Effective mass along ∇z from the ground state's density, in a rhombohedral lattice with space group R3̄c

In the infinite continuum, H = −∇² + (∇²√ρ)/√ρ has ground state √ρ, where

ρ = 1 + 0.15 C₁
C₁ = cos(3x − 2y − z) − cos(3x − y + z) − cos(2x − 3y − z) + cos(2x + y + z) + cos(x − 3y + z) − cos(x + 2y − z)

The coordinates are the phases of the reciprocal basis vectors, in which ∇² = ∂x² + ∂x∂y + ∂y² + 0.25∂z². For small k along ∇z the lowest band is φ|k|². Bound φ = m/m*, which is also a mean-field condensate's superfluid fraction at this density.

Bounds are rounded outwards (lower ones down, upper ones up). Percentages come from the printed numbers.

For periodic u, the state √ρ exp(iκ(z + u)) has energy κ²J, where J = ⟨ρ|∇(z + u)|²⟩ is a mean over the cell. The best u is exact to order κ², so φ = min J/0.25. Subdividing the cell proves 0.34 ≤ ρ ≤ 1.66, so φ ≥ 0.34. By Cauchy–Schwarz, any conserved current also gives a lower bound. A uniform one gives φ ≥ 1/⟨1/ρ⟩ ≥ 0.91, and straight streamlines (Leggett) the mean of each line's harmonic mean, φ ≥ 0.92. At fixed z, ρ averages to 1, so no u(z) improves on φ ≤ 1.

Any u has a residual r = ∇·ρ∇(z + u), and correcting it would lower J by exactly ⟨r (−∇·ρ∇)⁻¹ r⟩. Replacing ρ there by its extremes puts the minimum between J − R/0.34 and J − R/1.66, where R = ⟨r (−∇²)⁻¹ r⟩. These six waves are needed, with −∇²f = tf:

wave | t | mean square
f₁ = sin(3x − 2y − z) + sin(3x − y + z) − sin(2x − 3y − z) − sin(2x + y + z) − sin(x − 3y + z) − sin(x + 2y − z) | 7.25 | 3
f₂ = sin(x − 2z) − sin(y + 2z) − sin(x − y + 2z) | 2 | 3/2
f₃ = sin(3x − 2y + 2z) − sin(3x − y − 2z) + sin(2x − 3y + 2z) − sin(2x + y − 2z) − sin(x − 3y − 2z) + sin(x + 2y + 2z) | 8 | 3
f₄ = sin(4x − 2z) − sin(4y + 2z) − sin(4x − 4y + 2z) | 17 | 3/2
f₅ = sin(5x + 2z) − sin(5y − 2z) − sin(5x − 5y − 2z) | 26 | 3/2
f₆ = sin(6x − 4y − 2z) − sin(6x − 2y + 2z) + sin(4x − 6y − 2z) − sin(4x + 2y + 2z) − sin(2x − 6y + 2z) + sin(2x + 4y − 2z) | 29 | 3

∇z·∇C₁ = 0.25 f₁. So u = 0 has r = 0.0375 f₁ and R = 0.0375²×3/7.25 ≈ 0.0005819, giving 0.9931 ≤ φ ≤ 0.9986. Next vary u in f₁.

−∇·(C₁∇f₁) = −f₂ − 4 f₃ − (17/2) f₄ + 13 f₅ + (29/4) f₆

With coefficient c₁, J = 0.25 − 0.225 c₁ + 21.75 c₁². Near its minimum, u = 0.0052 f₁ has J ≈ 0.249418 and
r = −0.0002 f₁ + 0.00078 f₂ + 0.00312 f₃ + 0.00663 f₄ − 0.01014 f₅ − 0.005655 f₆.
Then R ≈ 1.724×10⁻⁵ (its largest parts being 34% from f₅, 22% from f₄ and 21% from f₃), so 0.99746 ≤ φ ≤ 0.99764. The best u has the symmetry of ∇z·∇ρ, and all such waves up to a cutoff give:

symmetrized waves in u | J/0.25 ≤ | φ ≥ | φ ≤ | width/(1 − φ) | time
5 with t ≤ 7.25 | 0.99768 | 0.99747 | 0.99764 | 7.1% | 0.9 ms
11 with t ≤ 12 | 0.99766 | 0.99749 | 0.99763 | 5.8% | 0.7 ms
26 with t ≤ 20 | 0.997640 | 0.997525 | 0.997617 | 3.8% | 5 ms
58 with t ≤ 36 | 0.9975991 | 0.9975925 | 0.9975978 | 0.22% | 1 ms
129 with t ≤ 61.25 | 0.99759679 | 0.99759593 | 0.99759661 | 0.028% | 6 ms
285 with t ≤ 103.25 | 0.99759648 | 0.99759638 | 0.99759646 | 0.0033% | 16 ms
496 with t ≤ 149.25 | 0.99759644 | 0.99759643 | 0.99759644 | 0.00042% | 27 ms

So 1.00240935 ≤ m*/m ≤ 1.00240937. Second order in ρ − 1 gives 1 − 0.0005819/0.25, which is provably too high, by about 3.2% of 1 − φ. Along ∇x, φ lies in [0.96572, 0.96577], so that direction is heavier.

Changing the modulation gives:

ρ | second order | certified φ
1 + 0.075 C₁ | 0.99942 | [0.99941, 0.99942]